# A lower bound that keeps the on-site repulsion, by freezing one spin at a time: two C–C π bonds of the molecule CC(O)=C1C=C1 with its O–C2–C4–C5 dihedral at 0°

The molecule C₅H₆O (SMILES CC(O)=C1C=C1, with its heavy atoms numbered from the left), with its O–C2–C4–C5 dihedral at 0°. Bond lengths in Å: C2–C4 1.31; C5–C6 1.32. We keep 4 electrons in 4 atom-centred combinations of RHF/6-31G orbitals, and freeze the other 40. They are 1 = p(C2), 2 = p(C4), 3 = p(C5), 4 = p(C6). Only the Coulomb integrals (pp|qq) are kept, and the mean field of the others is included in h.

H = Σ h_pq E_pq + ½ Σ (pq|rs) (E_pq E_rs − δ_qr E_ps), where E_pq = a†_p↑ a_q↑ + a†_p↓ a_q↓. It is defined by these rounded integrals, in units of 10 millihartree, with h_pq = h_qp and (pq|rs) = (qp|rs) = (rs|pq). Any others are zero.
h11 = −109, h22 = −135, h33 = −121, h44 = −120, h12 = −18, h13 = 2, h14 = 2, h23 = −11, h24 = −11, h34 = −14
(11|11) = 63, (11|22) = 34, (11|33) = 19, (11|44) = 19, (22|22) = 63, (22|33) = 30, (22|44) = 31, (33|33) = 63, (33|44) = 33, (44|44) = 63

Proved bounds are rounded outwards, gaps and percentages come from the printed bounds, and a number after “at most” is rounded up. Means, estimates and other approximate numbers below are rounded one at a time, so a list of them can miss its exact total in the last digit, and one that shows as zero may just be small.

The aim is to bound the lowest energy E of 4 electrons from below, by an argument whose matrices have only one row for each orbital. Write n1 = E_11, T12 = E_12 + E_21 and so on, and |A|² = A†A.

## A trial state

For an upper bound use a Gutzwiller state ψ. Start from the determinant with these molecular orbitals, given as unnormalized combinations of orbitals 1 to 4:
two electrons in each of (−5, 5, 20, 19) and (4, 3, 0, 0)
Expand it in occupations of the original orbitals, and multiply each term by g_p for every doubly occupied p, with g = (0.5, 0.9, 0.6, 0.65).
Summing exactly over its 25 determinants gives, for the occupations and the main hops,
⟨n1⟩ ≈ 1.04, ⟨n2⟩ ≈ 1.08, ⟨n3⟩ ≈ 0.95, ⟨n4⟩ ≈ 0.93, ⟨T12⟩ ≈ 1.75, ⟨T23⟩ ≈ 0.45, ⟨T24⟩ ≈ 0.45, ⟨T34⟩ ≈ 1.71
The one-electron part of H has the mean −552.597 and the repulsion 186.232, both rounded up, so E ≤ −366.36.

## Dropping the fluctuations

Measure the charges from round values near their means, δn = n − (1, 1.1, 1, 0.9), and let W = ½ Σ (pp|qq) δn_p δn_q, summed over all p and q. Then
H − W = −293.52 − 4 n1 − 5.3 n2 − 7.8 n3 − 8.7 n4 − 18 T12 + 2 T13 + 2 T14 − 11 T23 − 11 T24 − 14 T34
Call the matrix of this one-electron operator F. Its eigenvalues, rounded down and checked exactly, are −33.58, −15.7, 5.75 and 17.71. The Coulomb matrix (pp|qq) is positive definite, so dropping W and filling the lowest levels gives Onsager's bound, E ≥ −293.52 − 2·33.58 − 2·15.7 = −392.08.

That is about 25.72 below the upper bound, and ⟨W⟩ in ψ accounts for 19.47 of it, because hopping keeps the charges fluctuating:
⟨δn1²⟩ ≈ 0.32, ⟨δn2²⟩ ≈ 0.34, ⟨δn3²⟩ ≈ 0.30, ⟨δn4²⟩ ≈ 0.31

## How much on-site repulsion can be kept

The next argument can handle on-site terms ½ u_p δn_p², so take as much of them out of W as leaves the rest a sum of squares. Then Σ u_p c_p² can't exceed Σ (pp|qq) c_p c_q for any charges c that add up to zero. The tightest limits from moving one charge between two orbitals, along with the tightest for each orbital, are
u1 + u2 ≤ 58, u2 + u4 ≤ 64, u3 + u4 ≤ 60
W is smallest on a pattern of charges near c = (−1, 2, 0, −1), which gives the limit u1 + 4 u2 + u4 ≤ 156.
Each unit of u_p gains about ½ ⟨δn_p²⟩, and the estimates here use unrounded values. Equal values can go up to about 25.8, for an estimated gain of 16.4. By this estimate, it is better to spend where the fluctuation is largest for its coefficient in these limits. Within the limits from every possible c, we maximize a weighted sum of the √(u_p + ū), where ū is the limit for equal values. We try weighting by the fluctuations, and then by how fast each u_p raises the next argument's bound, and keep the u with the higher bound. Tuning numerically gives
u = (33, 22, 33, 26), with an estimated gain of 18.0.
The δn add up to zero, so eliminate δn4 from W′ = W − ½ Σ u_p δn_p² and complete the square in each of the others in turn. The weights are about 15, 0.40 and 0.22, all positive, so W′ ≥ 0, and dropping it leaves a Hubbard model.

## Freezing one spin at a time

Let z_p = n_p − 1 and s_pσ = 2 a†_pσ a_pσ − 1, which is ±1. Then ½ u_p z_p² = Δ_p (1 + s_p↑ s_p↓), with Δ = u/4. Following Langer and Mattis, give half of this interaction to each spin. The up electrons then move in a potential ±Δ_p that the down electrons set:
K↑ = Σ M_pq (a†_p↑ a_q↑ − ½ δ_pq), with M_pq = f_pq + δ_pq Δ_p s_p↓,
and likewise for K↓. Off the diagonal, f = F. On it, f_pp = F_pp − u_p z̄_p − μ − v_p, where z̄ = z − δn is roughly the mean of z, and μ is a chemical potential, which is tuned, and usually puts zero between the filled and empty eigenvalues of f, or near a half-filled one. The terms v_p z_p are held back to cancel ones that the squares will produce, so v is adjusted to match those, both before and after the squares are rounded. Take
Δ = (8.25, 5.5, 8.25, 6.5)
z̄ = (0, 0.1, 0, −0.1)
μ = −5
v = (−0.7, −0.3, 0.6, 0.7)
Then f has the diagonal (1.7, −2.2, −3.4, −1.8). The constant gains tr F + Σ Δ + ½ Σ u z̄² + μ Σ z, and becomes −293.52 − 25.8 + 28.5 + 0.24 = −290.58. So
H ≥ K↑ + K↓ − 290.58 − 0.7 z1 − 0.3 z2 + 0.6 z3 + 0.7 z4

For two vectors χ and φ, let C = Σ χ_p a_p↑ and B = Σ (Mφ)_p a_p↑. The s_p↓ commute with every a_q↑, so B†B + BB† is just |Mφ|², and the terms with six fermion operators cancel between these two squares:
|wC + B|² + |wC† − B†|² = w² |χ|² + |Mφ|² + w ([C†, B] + [B†, C])
If the χ and φ run over dual bases, the commutators add up to 4K↑. Since s² = 1, |Mφ|² = φ·Qφ + 2 Σ Δ_p φ_p (fφ)_p s_p↓, where Q = f² + Δ². So, dividing by 4w and adding the two spins,
K↑ + K↓ ≥ −Σ (w |χ|² + φ·Qφ/w)/2 − Σ r_p z_p, with r_p = Δ_p Σ φ_p (fφ)_p/w,
where the unlabelled sums run over the basis, and each member has its own w > 0. Call the first sum the cost. The lower triangle of Q, rounded, is
1: 403
2: −35, 601
3: 167, 180, 401
4: 170, 162, 198, 366

## Choosing the basis

The simplest choice makes χ = φ each orbital in turn, with w = √Q_pp. The cost is then about 20.1 + 24.5 + 20.0 + 19.1 = 83.7, which would give about −374.3 if the terms in z still cancelled. That wastes the off-diagonal part of Q. Replacing the basis vector φ⁽ᵏ⁾ by φ⁽ᵏ⁾ − x φ⁽ʲ⁾, and χ⁽ʲ⁾ by χ⁽ʲ⁾ + x χ⁽ᵏ⁾, keeps the bases dual. To second order it is best at x = Q_jk/(w_j (w_j + w_k)), where it gains Q_jk²/(2 w_j w_k (w_j + w_k)). These are the pairs with a Q_jk that is not rounded to zero, or the twelve largest if there are more, worked out from the unrounded Q.

| j, k | x | estimated gain |
| --- | --- | --- |
| 1, 2 | −0.04 | 0.03 |
| 1, 3 | 0.21 | 0.86 |
| 1, 4 | 0.22 | 0.96 |
| 2, 3 | 0.16 | 0.74 |
| 2, 4 | 0.15 | 0.64 |
| 3, 4 | 0.25 | 1.30 |

No basis can bring the cost below the trace of √Q, which is about 79.4. That is reached when Σ w χχᵀ = √Q, so take the χ from completing squares in √Q, which to first order gives the x above. We choose the basis before the last adjustment of v, and so with a Q slightly different from the one shown. The dual vectors φ form a triangular matrix. Round it to one decimal, move entries below its diagonal by 0.1 where that lowers the cost, and drop those that gain almost nothing. The χ are then the exact duals of the φ, and are shown rounded. Each w is near √(φ·Qφ/|χ|²), and each cost (w |χ|² + φ·Qφ/w)/2 is rounded up.

| φ | χ | φ·Qφ | w | cost |
| --- | --- | --- | --- | --- |
| (1, 0, 0, 0) | (1, −0.1, 0.18, 0.226) | 403 | 19 | 21 |
| (0.1, 1, 0, 0) | (0, 1, 0.2, 0.14) | 598 | 24 | 25.18 |
| (−0.2, −0.2, 1, 0) | (0, 0, 1, 0.2) | 299.5 | 17 | 17.65 |
| (−0.2, −0.1, −0.2, 1) | (0, 0, 0, 1) | 244.3 | 16 | 15.64 |

They give r ≈ (−0.7008, −0.2951, 0.5250, 0.6906). Since |z_p| ≤ 1, what is left of Σ (v_p − r_p) z_p is at least −0.1. Hence
E ≥ −290.58 − 21 − 25.18 − 17.65 − 15.64 − 0.1 = −370.15
which closes 85% of the gap between Onsager's bound and the upper bound.

## Where the slack is

The lower bound is at most 3.79 below the upper bound. Evaluating each nonnegative part in ψ shows where that slack lies.

| part | slack |
| --- | --- |
| W′, the repulsion that was dropped | 1.49 |
| the squares of the first row | 0.11 |
| the squares of the second row | 0.96 |
| the squares of the third row | 0.65 |
| the squares of the fourth row | 0.46 |
| rounding, and the leftover terms in z | 0.11 |
| rounding of the total and of the rows above | 0.01 |

## Result

So −370.15 ≤ E ≤ −366.36 is proved for this Hamiltonian. The window is 3.79 wide (about 38 millihartree). Diagonalizing in floating point gives E ≈ −366.50, which isn't part of the proof.

# The same method for two C–C π bonds of the molecule CC(O)=C1C=C1 with its O–C2–C4–C5 dihedral at 88°

The molecule C₅H₆O (SMILES CC(O)=C1C=C1, with its heavy atoms numbered from the left), turned about its C2–C4 bond so that the dihedral O–C2–C4–C5 is 88° (from 0°). Bond lengths in Å: C2–C4 1.31; C5–C6 1.32. We keep 4 electrons in 4 atom-centred combinations of RHF/6-31G orbitals, and freeze the other 40. They are 1 = p(C2), 2 = p(C4), 3 = p(C5), 4 = p(C6). Only the Coulomb integrals (pp|qq) are kept, and the mean field of the others is included in h.

H = Σ h_pq E_pq + ½ Σ (pq|rs) (E_pq E_rs − δ_qr E_ps), where E_pq = a†_p↑ a_q↑ + a†_p↓ a_q↓. It is defined by these rounded integrals, in units of 10 millihartree, with h_pq = h_qp and (pq|rs) = (qp|rs) = (rs|pq). Any others are zero.
h11 = −112, h22 = −133, h33 = −119, h44 = −119, h12 = −15, h13 = 3, h14 = 3, h23 = −12, h24 = −12, h34 = −14
(11|11) = 62, (11|22) = 34, (11|33) = 19, (11|44) = 19, (22|22) = 62, (22|33) = 31, (22|44) = 31, (33|33) = 62, (33|44) = 33, (44|44) = 62

The aim is to bound the lowest energy E of 4 electrons from below, by an argument whose matrices have only one row for each orbital.

## A trial state

For an upper bound use a Gutzwiller state ψ. Start from the determinant with these molecular orbitals, given as unnormalized combinations of orbitals 1 to 4:
two electrons in each of (−4, 9, 20, 20) and (20, 12, −1, −1)
Expand it in occupations of the original orbitals, and multiply each term by g_p for every doubly occupied p, with g = (0.5, 0.9, 0.65, 0.65).
Summing exactly over its 25 determinants gives, for the occupations and the main hops,
⟨n1⟩ ≈ 1.17, ⟨n2⟩ ≈ 1.02, ⟨n3⟩ ≈ 0.90, ⟨n4⟩ ≈ 0.90, ⟨T12⟩ ≈ 1.68, ⟨T23⟩ ≈ 0.60, ⟨T24⟩ ≈ 0.60, ⟨T34⟩ ≈ 1.67
The one-electron part of H has the mean −548.225 and the repulsion 186.892, both rounded up, so E ≤ −361.33.

## Dropping the fluctuations

Measure the charges from round values near their means, δn = n − (1.2, 1, 0.9, 0.9), and let W = ½ Σ (pp|qq) δn_p δn_q, summed over all p and q. Then
H − W = −290.23 − 0.4 n1 − 5.4 n2 − 10.7 n3 − 10.7 n4 − 15 T12 + 3 T13 + 3 T14 − 12 T23 − 12 T24 − 14 T34
Its eigenvalues, rounded down and checked exactly, are −35.1, −12.87, 3.3 and 17.45. The Coulomb matrix (pp|qq) is positive definite, so dropping W and filling the lowest levels gives Onsager's bound, E ≥ −290.23 − 2·35.1 − 2·12.87 = −386.17.

That is about 24.84 below the upper bound, and ⟨W⟩ in ψ accounts for 20.30 of it, because hopping keeps the charges fluctuating:
⟨δn1²⟩ ≈ 0.32, ⟨δn2²⟩ ≈ 0.37, ⟨δn3²⟩ ≈ 0.33, ⟨δn4²⟩ ≈ 0.33

## How much on-site repulsion can be kept

The next argument can handle on-site terms ½ u_p δn_p², so take as much of them out of W as leaves the rest a sum of squares. Then Σ u_p c_p² can't exceed Σ (pp|qq) c_p c_q for any charges c that add up to zero. The tightest limits from moving one charge between two orbitals, along with the tightest for each orbital, are
u1 + u2 ≤ 56, u2 + u3 ≤ 62, u3 + u4 ≤ 58
W is smallest on a pattern of charges near c = (−1, 2, −1, 0), which gives the limit u1 + 4 u2 + u3 ≤ 150.
Equal values can go up to about 24.6, for an estimated gain of 16.5. Tuning numerically gives
u = (32, 21, 28, 28), with an estimated gain of 18.2.
With these values, the rest of W is smallest on a pattern of charges near c = (−2, 3, −1, 0), which gives the limit 4 u1 + 9 u2 + u3 ≤ 350.
The δn add up to zero, so eliminate δn4 from W′ = W − ½ Σ u_p δn_p² and complete the square in each of the others in turn. The weights are about 13, 0.27 and 0.89, all positive, so W′ ≥ 0, and dropping it leaves a Hubbard model.

## Freezing one spin at a time

Take
Δ = (8, 5.25, 7, 7)
z̄ = (0.2, 0, −0.1, −0.1)
μ = −5
v = (−1.5, 0.3, 0.8, 0.7)
Then f has the diagonal (−0.3, −0.7, −3.7, −3.6). The constant gains tr F + Σ Δ + ½ Σ u z̄² + μ Σ z, and becomes −290.23 − 27.2 + 27.25 + 0.92 = −289.26. So
H ≥ K↑ + K↓ − 289.26 − 1.5 z1 + 0.3 z2 + 0.8 z3 + 0.7 z4

The lower triangle of Q, rounded, is
1: 307
2: −57, 541
3: 126, 176, 412
4: 126, 175, 255, 411

## Choosing the basis

The simplest choice makes χ = φ each orbital in turn, with w = √Q_pp. The cost is then about 17.5 + 23.3 + 20.3 + 20.3 = 81.4, which would give about −370.7 if the terms in z still cancelled. That wastes the off-diagonal part of Q. These are the pairs with a Q_jk that is not rounded to zero, or the twelve largest if there are more, worked out from the unrounded Q.

| j, k | x | estimated gain |
| --- | --- | --- |
| 1, 2 | −0.08 | 0.10 |
| 1, 3 | 0.19 | 0.59 |
| 1, 4 | 0.19 | 0.59 |
| 2, 3 | 0.17 | 0.75 |
| 2, 4 | 0.17 | 0.74 |
| 3, 4 | 0.31 | 1.95 |

No basis can bring the cost below the trace of √Q, which is about 76.6. That is reached when Σ w χχᵀ = √Q, so take the χ from completing squares in √Q, which to first order gives the x above.

| φ | χ | φ·Qφ | w | cost |
| --- | --- | --- | --- | --- |
| (1, 0, 0, 0) | (1, −0.1, 0.18, 0.144) | 307 | 17 | 18.07 |
| (0.1, 1, 0, 0) | (0, 1, 0.2, 0.16) | 532.7 | 22 | 23.83 |
| (−0.2, −0.2, 1, 0) | (0, 0, 1, 0.3) | 320.3 | 17 | 18.69 |
| (−0.1, −0.1, −0.3, 1) | (0, 0, 0, 1) | 260.2 | 16 | 16.14 |

They give r ≈ (−1.440, 0.246, 0.791, 0.656). Since |z_p| ≤ 1, what is left of Σ (v_p − r_p) z_p is at least −0.17. Hence
E ≥ −289.26 − 18.07 − 23.83 − 18.69 − 16.14 − 0.17 = −366.16
which closes 81% of the gap between Onsager's bound and the upper bound.

## Where the slack is

The lower bound is at most 4.83 below the upper bound.

| part | slack |
| --- | --- |
| W′, the repulsion that was dropped | 2.11 |
| the squares of the first row | 0.18 |
| the squares of the second row | 1.02 |
| the squares of the third row | 0.65 |
| the squares of the fourth row | 0.70 |
| rounding, and the leftover terms in z | 0.17 |

## Result

So −366.16 ≤ E ≤ −361.33 is proved for this Hamiltonian. The window is 4.83 wide (about 48 millihartree). Diagonalizing in floating point gives E ≈ −361.45, which isn't part of the proof.

# The same method for one C–C σ bond and one C–H σ bond of spiropentane with its C5–H13 bond stretched to 1.50 Å

Spiropentane (C₅H₈, SMILES C1CC12CC2, with its heavy atoms numbered from the left), with its C5–H13 bond stretched from 1.08 to 1.50 Å. Bond lengths in Å: C3–C5 1.48. We keep 4 electrons in 4 atom-centred combinations of RHF/6-31G* orbitals, and freeze the other 34. They are 1 = sp(C3→C5), 2 = sp(C5→C3), 3 = sp(C5→H13), 4 = s(H13). Only the Coulomb integrals (pp|qq) and the larger exchange integrals (pq|pq) are kept, and the mean field of the others is included in h.

H = Σ h_pq E_pq + ½ Σ (pq|rs) (E_pq E_rs − δ_qr E_ps), where E_pq = a†_p↑ a_q↑ + a†_p↓ a_q↓. It is defined by these rounded integrals, in units of 10 millihartree, with h_pq = h_qp and (pq|rs) = (qp|rs) = (rs|pq). Any others are zero.
h11 = −149, h22 = −179, h33 = −178, h44 = −136, h12 = −43, h13 = −1, h14 = −3, h23 = −6, h24 = −1, h34 = −23
(11|11) = 81, (11|22) = 49, (11|33) = 36, (11|44) = 23, (22|22) = 78, (22|33) = 61, (22|44) = 31, (33|33) = 72, (33|44) = 40, (44|44) = 71
(23|23) = 6

The aim is to bound the lowest energy E of 4 electrons from below, by an argument whose matrices have only one row for each orbital.

## A trial state

For an upper bound use a Gutzwiller state ψ. Start from the determinant with these molecular orbitals, given as unnormalized combinations of orbitals 1 to 4:
two electrons in each of (50, 42, 1, −1) and (−1, 1, 36, 50)
Expand it in occupations of the original orbitals, and multiply each term by g_p for every doubly occupied p, with g = (0.7, 1, 1, 0.5).
Summing exactly over its 36 determinants gives, for the occupations and the main hops,
⟨n1⟩ ≈ 1.00, ⟨n2⟩ ≈ 1.00, ⟨n3⟩ ≈ 1.01, ⟨n4⟩ ≈ 0.99, ⟨T12⟩ ≈ 1.97, ⟨T23⟩ ≈ 0.09, ⟨T34⟩ ≈ 1.88
The one-electron part of H has the mean −770.77 and the repulsion 260.68, both rounded up, so E ≤ −510.09.

## Dropping the fluctuations

Measure the charges from round values near their means, δn = n − (1, 1, 1, 1), and let W = ½ Σ (pp|qq) δn_p δn_q, summed over all p and q. Each exchange integral contributes ½ (pq|pq)(T_pq² − n_p − n_q) to H. Centre its square in the same way, and let
X = 3(T23 − 0.1)²
Then
H − W − X = −391.03 − 0.5 n1 − 2 n2 − 8 n3 − 6.5 n4 − 43 T12 − T13 − 3 T14 − 5.4 T23 − T24 − 23 T34
Its eigenvalues, rounded down and checked exactly, are −46.02, −28.55, 15.4 and 42.15. The Coulomb matrix (pp|qq) is positive definite, so dropping W and X and filling the lowest levels gives Onsager's bound, E ≥ −391.03 − 2·46.02 − 2·28.55 = −540.17.

That is about 30.08 below the upper bound, and ⟨W⟩ in ψ accounts for 23.08 of it, because hopping keeps the charges fluctuating:
⟨δn1²⟩ ≈ 0.41, ⟨δn2²⟩ ≈ 0.41, ⟨δn3²⟩ ≈ 0.33, ⟨δn4²⟩ ≈ 0.33

## How much on-site repulsion can be kept

The next argument can handle on-site terms ½ u_p δn_p², so take as much of them out of W as leaves the rest a sum of squares. Then Σ u_p c_p² can't exceed Σ (pp|qq) c_p c_q for any charges c that add up to zero. The tightest limits from moving one charge between two orbitals, along with the tightest for each orbital, are
u1 + u2 ≤ 61, u2 + u3 ≤ 28, u3 + u4 ≤ 63
W is smallest on a pattern of charges near c = (1, −3, 3, −1), which gives the limit u1 + 9 u2 + 9 u3 + u4 ≤ 226.
Equal values can go up to about 11.1, for an estimated gain of 8.3. Tuning numerically gives
u = (38, 6, 4, 38), with an estimated gain of 16.1.
With these values, the rest of W is smallest on a pattern of charges near c = (−1, 1, −1, 1), which gives the limit u1 + u2 + u3 + u4 ≤ 90.
The δn add up to zero, so eliminate δn4 from W′ = W − ½ Σ u_p δn_p² and complete the square in each of the others in turn. The weights are about 15, 8.4 and 0.92, all positive, so W′ ≥ 0, and dropping it leaves a Hubbard model.

## Freezing one spin at a time

Take
Δ = (9.5, 1.5, 1, 9.5)
z̄ = (0, 0, 0, 0)
μ = −6
v = (0.3, 0, 0, 0.5)
Then f has the diagonal (5.2, 4, −2, −1). The constant gains tr F + Σ Δ + ½ Σ u z̄² + μ Σ z, and becomes −391.03 − 17 + 21.5 = −386.53. So
H ≥ K↑ + K↓ − 386.53 + 0.3 z1 + 0.5 z4

The lower triangle of Q, rounded, is
1: 1976
2: −387, 1897
3: 298, 55, 564
4: 53, 250, 77, 630

## Choosing the basis

The simplest choice makes χ = φ each orbital in turn, with w = √Q_pp. The cost is then about 44.5 + 43.6 + 23.8 + 25.1 = 137.0, which would give about −523.5 if the terms in z still cancelled. That wastes the off-diagonal part of Q. These are the pairs with a Q_jk that is not rounded to zero, or the twelve largest if there are more, worked out from the unrounded Q.

| j, k | x | estimated gain |
| --- | --- | --- |
| 1, 2 | −0.10 | 0.44 |
| 1, 3 | 0.10 | 0.62 |
| 1, 4 | 0.02 | 0.02 |
| 2, 3 | 0.02 | 0.02 |
| 2, 4 | 0.08 | 0.42 |
| 3, 4 | 0.07 | 0.10 |

No basis can bring the cost below the trace of √Q, which is about 135.2. That is reached when Σ w χχᵀ = √Q, so take the χ from completing squares in √Q, which to first order gives the x above.

| φ | χ | φ·Qφ | w | cost |
| --- | --- | --- | --- | --- |
| (1, 0, 0, 0) | (1, −0.1, 0.1, 0) | 1976 | 44 | 44.9 |
| (0.1, 1, 0, 0) | (0, 1, 0, 0.1) | 1839.7 | 43 | 43.11 |
| (−0.1, 0, 1, 0) | (0, 0, 1, 0.1) | 524.3 | 23 | 23.02 |
| (0, −0.1, −0.1, 1) | (0, 0, 0, 1) | 590.45 | 24 | 24.31 |

They give r ≈ (0.247, −0.005, 0.010, 0.554). Since |z_p| ≤ 1, what is left of Σ (v_p − r_p) z_p is at least −0.13. Hence
E ≥ −386.53 − 44.9 − 43.11 − 23.02 − 24.31 − 0.13 = −522
which closes 60% of the gap between Onsager's bound and the upper bound.

## Where the slack is

The lower bound is at most 11.91 below the upper bound.

| part | slack |
| --- | --- |
| W′, the repulsion that was dropped | 7.01 |
| X, the exchange squares | 2.99 |
| the squares of the first row | 0.09 |
| the squares of the second row | 0.48 |
| the squares of the third row | 1.09 |
| the squares of the fourth row | 0.08 |
| rounding, and the leftover terms in z | 0.15 |
| rounding of the total and of the rows above | 0.02 |

## Result

So −522.00 ≤ E ≤ −510.09 is proved for this Hamiltonian. The window is 11.91 wide (about 119 millihartree). Diagonalizing in floating point gives E ≈ −510.38, which isn't part of the proof.